Two electrons in a prolate quantum dot

Two electrons in a trap with frequencies 1.8, 1.8 and 1 have the relative Hamiltonian H = p² + ¼[3.24(x² + y²) + z²] + λ/r on ℝ³, in oscillator units, with λ = 4. E₁ ≤ E₂ ≤ … are its singlet levels that are odd in z, with angular momentum 3 about that axis.

Bounds, including ρ, are rounded outwards (lower ones down, upper ones up). Gaps come from the printed numbers.

At λ = 0, the levels (i + ½) + 1.8(j + 1), with i odd and j = 3, 5, …, begin with 8.7 at (1, 3), 10.7 at (3, 3), 12.3 at (1, 5), 12.7 at (5, 3) and 14.3 at (3, 5). The tangent 4/r ≥ 6/2.89 − 2r²/2.89³ takes 0.33143 off each squared trap frequency, leaving modes 0.81766 and 1.70545. So E₁ ≥ 10.124 from 2.07612 + 1.5 × 0.81766 + 4 × 1.70545 and E₂ ≥ 11.759 from 2.07612 + 3.5 × 0.81766 + 4 × 1.70545.

Trial functions are rᵏ Y(l, m = 3) exp(−0.325r²), with θ the angle from the z axis and |l| ≤ k ≤ D. H sends rᵏ to [l(l + 1) − k(k + 1)]rᵏ⁻² + λrᵏ⁻¹ + (1.3k + 1.95)rᵏ + (0.3875 − 0.56 cos²θ)rᵏ⁺², and between l = 4, 6 and 8, cos²θ has diagonal 3/11, 13/33, 25/57 and couplings √(48/1573) and √(88/1989).

Levels rise with λ, and if Eₙ₊₁ ≥ ρ, a state with mean η < ρ and variance σ² proves Eₙ ≥ η − σ²/(ρ − η). So start from E₅ ≥ 14.3, and raise λ while the Ritz value of E₄ (D = 28) stays under that.
λ | Ritz values just below η | η − σ²/(ρ − η) | from here on
4 | 10.23, 12.01, 13.72 | 13.8855 − (3.4×10⁻¹⁰)/(14.3 − 13.8855) | E₄ ≥ 13.885

At λ = 4, take ρ = 13.885. On the lowest three Ritz vectors, each negative eigenvalue μ of H − ρ against (H − ρ)² gives one of Lehmann's lower bounds ρ + 1/μ, from E₃ down. E₁'s gap is relative to its Coulomb shift 1.53.
D | functions | E₃ | E₂ | E₁ | σ² for E₁ | gap | time
6 | 4 | [11.60, 14.29] | [10.22, 12.59] | ≤ 10.286 | 0.25 | – | 7 ms
8 | 9 | [11.93, 13.83] | [10.24, 12.12] | [7.42, 10.24] | 0.038 | 184% | 7 ms
12 | 25 | [13.635, 13.723] | [12.0014, 12.0093] | [10.234515, 10.234597] | 0.00030 | 0.0054% | 20 ms
16 | 49 | [13.7191, 13.7203] | [12.007751, 12.007813] | [10.23457423, 10.23457452] | 1.0×10⁻⁶ | 1.9×10⁻⁵% | 30 ms
24 | 121 | [13.720251841, 13.720251867] | [12.007804850, 12.007804852] | [10.234574456, 10.234574457] | 3.8×10⁻¹² | 6.5×10⁻⁸% | 80 ms
For E₁ alone, ρ = 11.759 would have served too. E₁'s trial state has weights 0.8657, 0.1234, 0.0102, 0.0006 in l = 4, 6, 8, 10, and under 0.0001 in each other l.